Lower bounds from smaller clusters, for charges (+4, −1, −1, −1) of masses (1, 1, 1, 1) in a plane

Four point charges move in a continuous plane, with H = Σ pᵢ²/2mᵢ + Σᵢ<ⱼ qᵢqⱼ/rᵢⱼ and ħ = 1. Particles 1 to 4 have charges +4, −1, −1, −1 and masses 1, 1, 1, 1. E is the bottom of the spectrum, at zero total momentum. No exclusion principle is imposed, as if identical particles were bosons or all had different internal states. Labels such as 12 name groups of particles. Bound E by splitting H.

Bounds are rounded outwards (lower ones down, upper ones up). Gaps, and percentages of them, come from the printed numbers.

If H is split into pieces, E is at least the sum of their ground energies. An attraction −g/r with kinetic energy νk²/2, where the momentum k is conjugate to the separation, has the ground energy −2g²/ν. An isolated pair has ν = 1/mᵢ + 1/mⱼ:
attracting pairs | g | ν | energy alone
12, 13, 14 | 4 | 2 | −16

Drop the repulsions (23, 24, 34) and divide each particle's kinetic energy equally among its attractions. Rounded down, the pairs get ν₁₂ = ν₁₃ = ν₁₄ = 4/3, so E ≥ −2[3 × 16/(4/3)] = −72.00. Tuning the shares was found to gain under 1%.

At zero total momentum p₁ can be eliminated, and any combination Σcₙpₙ with cⱼ − cᵢ = 1 (and c₁ = 0) is conjugate to the separation of i and j. A semidefinite program picks
k₁₂ = p₂ + 0.25p₃ + 0.25p₄, ν₁₂ = 1.777
k₁₃ = 0.25p₂ + p₃ + 0.25p₄, ν₁₃ = 1.777
k₁₄ = 0.25p₂ + 0.25p₃ + p₄, ν₁₄ = 1.777
To three decimals, Σνk² is 1.999p₂² + 1.999p₃² + 1.999p₄² + 1.999p₂·p₃ + 1.999p₂·p₄ + 1.999p₃·p₄, and twice the kinetic energy is 2p₂² + 2p₃² + 2p₄² + 2p₂·p₃ + 2p₂·p₄ + 2p₃·p₄. Unrounded, the latter minus the former is positive semidefinite. So E ≥ −2[3 × 16/1.777] ≥ −54.03.

A triple can also keep part of a repulsion. Each takes a positive part of the kinetic form, which fixes its three ν (rounded here, with their shares of the isolated values; the rest of each is spent in triples that lack that pair). Its energy is at least inf (hφ)/φ for its Hamiltonian h and any φ > 0 (Barta). Here log φ is a polynomial of 255 terms in compactified distances, and Bernstein expansions verify the infimum. With optimized shares:
123 (and likewise 124, 134): potential −2/r₁₂ − 2/r₁₃ + 1/r₂₃, with ν₁₂ = 0.9734 (49%), ν₁₃ = 0.9734 (49%), ν₂₃ = 0.7629 (38%). Its pair 12 alone would have −8.219, and the triple is above −12.646.
So E ≥ −3 × 12.646 ≥ −37.94.

From above, 200 correlated Gaussians give E ≤ −37.04, in ball arithmetic. Relative to that energy:
pieces | E ≥ | gap | seconds
pairs, equal shares | −72.00 | 94% | –
pairs, mixed momenta | −54.03 | 46% | 0.01
triples | −37.94 | 2.4% | 33
Thus −37.94 ≤ E ≤ −37.04, from the row for triples. Triples close 95% of the gap that pairs leave.

The rest is uncertified. The triples' own trial energies add up to −37.67, so up to about 30% of their gap comes from bounding them, and the rest from the splitting. With the repulsions dropped, the best triples would give about −53.1. In the Gaussian state the repulsion is 13.1 (23, 24, 34), or 77% of the pairs' gap of 16.99.

The relaxations' optimal ⟨1/r⟩, beside the Gaussian state's:
pairs | coupling | pairs' optimum | triples' optimum | Gaussians
12, 13, 14 | −4 | 9.00 | 7.3 | 7.27
23, 24, 34 | +1 | dropped | 4.2 | 4.37